Blume–Emery–Griffiths model on the centred rectangular lattice, with J₁, K₁, h and D

The infinite centred rectangular lattice consists of the integer points (x, y) with x + y even, with metric R² = x² + 2y². Each site has a spin S = 0 or ±1, and H = Σ J SᵢSⱼ + Σ K Sᵢ²Sⱼ² + Σ D Sᵢ² − Σ h Sᵢ, counting each pair once, with couplings labelled by symmetry class.

class | R² | example | pairs per site
1 | 3 | (0,0) to (1,1) | 2

Bound the ground-state energy per site, E₀, for (J₁, K₁, h, D) = (3, 3, 5, 2), (4, 3, 5, 6), (3, 1, 2, 1) and (−6, −1, 1, 2).

With spatial averages M = ⟨S⟩, Q = ⟨S²⟩, C = ⟨SᵢSⱼ⟩ and X = ⟨Sᵢ²Sⱼ²⟩, the energy per site is E = 2J₁C₁ + 2K₁X₁ − hM + DQ. An inequality that holds in every state of a small cluster can be averaged over all the cluster's symmetry images. That makes it a linear constraint on these moments in any configuration, periodic or not. Below, a, b, c, … are the values on a cluster's sites, in order, and brackets give the classes of their pairs. Each step adds a constraint that the last optimum violates, and minimizes E again. The steps were picked from a wider search, with the final certificate known.

For (3, 3, 5, 2), E = −5M + 2Q + 6C₁ + 6X₁. Term by term, E ≥ −11 at the moments (M, Q, C₁, X₁) = (1, 0, −1, 0).
On the site a (0,0), the integer N = a has ⟨N⟩ = M and ⟨N²⟩ = Q, so N(N−1) ≥ 0 gives L₁ = −M + Q ≥ 0. It was −1 at the last optimum; now linear programming gives E ≥ −9 at (1, 1, −1, 0).
On (0,0), (1,1) [in class 1], (a+b)(a+b−1) ≥ 0 gives L₂ = −M + Q + C₁ ≥ 0. It was −1; now E ≥ −4 at (0, 1, −1, 0).
On the sites of L₂, ab + a²b² ≥ 0 in all 3² states, so L₃ = C₁ + X₁ ≥ 0. It was −1; now E ≥ −3 at (1, 1, 0, 0).
On the sites of L₂, (a+b−1)(a+b−2) ≥ 0 gives L₄ = 1 − 3M + Q + C₁ ≥ 0. It was −1; now E ≥ −3/2 at (1/2, 1/2, 0, 0).
The certificate is E + 3/2 = (1/2)L₂ + 4L₃ + (3/2)L₄ + 2X₁, in which no term is negative. From above, a search of periodic cells suggests S = +1 where x ≡ 0 mod 2; otherwise S = 0 (2-site cell). Per cell SᵢSⱼ sums to 0 over 4 pairs, which matches the optimum, so E₀ = −3/2.
Relative to the ordering energy (a uniformly random configuration’s energy minus this one’s), 4 + 3/2 = 11/2, the gap went 173%, 136%, 45%, 27%, 0, and dropping one constraint reopens it to 45% (L₃) or 27% (L₄). Dropping just L₂ costs nothing. For general couplings the multipliers are (3D − h)/2 on L₂, 2J₁ − D on L₃, (h − D)/2 on L₄ and 2K₁ + D − 2J₁ on X₁. Varying h alone, the proof holds for 2 ≤ h ≤ 6. Below 2 the structure is beaten by S = 0 everywhere, with moments (0, 0, 0, 0).

For (4, 3, 5, 6), E = −5M + 6Q + 8C₁ + 6X₁. With L₁ to L₄, E ≥ 0 at (0, 0, 0, 0).
The certificate is E = 5L₂ + 3L₃ + Q + 3X₁. Take S = 0 everywhere. Per cell SᵢSⱼ sums to 0 over 2 pairs, which matches the optimum, so E₀ = 0.
Relative to the ordering energy, 20/3, dropping one constraint reopens the gap to 30% (L₂) or 45% (L₃). For general couplings the multipliers are h on L₂, 2J₁ − h on L₃, D − h on Q and 2K₁ + h − 2J₁ on X₁. Varying h alone, the proof holds for 2 ≤ h ≤ 6. Above 6 the structure is beaten by S = +1 where x ≡ 0 mod 2; otherwise S = 0 (2-site cell), with moments (1/2, 1/2, 0, 0).

For (3, 1, 2, 1), E = −2M + Q + 6C₁ + 2X₁. With L₁ to L₄, E ≥ −3 at (0, 1, −1, 1).
The certificate is E + 3 = 2L₂ + 2L₃ + (1 − Q) + 2(1 + C₁). Take S = −1 where x ≡ 0 mod 2; otherwise S = +1 (2-site cell). Per cell SᵢSⱼ sums to −4 over 4 pairs, which matches the optimum, so E₀ = −3.
Relative to the ordering energy, 14/9 + 3 = 41/9, dropping one constraint reopens the gap to 22% (L₂) or 44% (L₃). As M = −L₂ − (1 − Q) + (1 + C₁), any configuration within ε of E₀ has −ε ≤ M ≤ (1/2)ε.

For (−6, −1, 1, 2), E = −M + 2Q − 12C₁ − 2X₁. With L₁ to L₄, E ≥ −14 at (0, 0, 1, 1).
On the sites of L₂, (a−b)(a−b−1) ≥ 0 gives L₅ = Q − C₁ ≥ 0. It was −1; now E ≥ −13 at (1, 1, 1, 1).
The certificate is E + 13 = L₁ + L₅ + 11(1 − C₁) + 2(1 − X₁). Take S = +1 everywhere. Per cell SᵢSⱼ sums to 2 over 2 pairs, which matches the optimum, so E₀ = −13.
Relative to the ordering energy, 4/9 + 13 = 121/9, the gap went 7.4%, 0, and dropping one constraint reopens it to 7.4% (L₅). Dropping just L₁ costs nothing. As Q = 1 + L₅ − (1 − C₁), and Q ≤ 1 always, any configuration within ε of E₀ has 1 − (1/11)ε ≤ Q ≤ 1.

The searches whose results were kept took 0.1 s.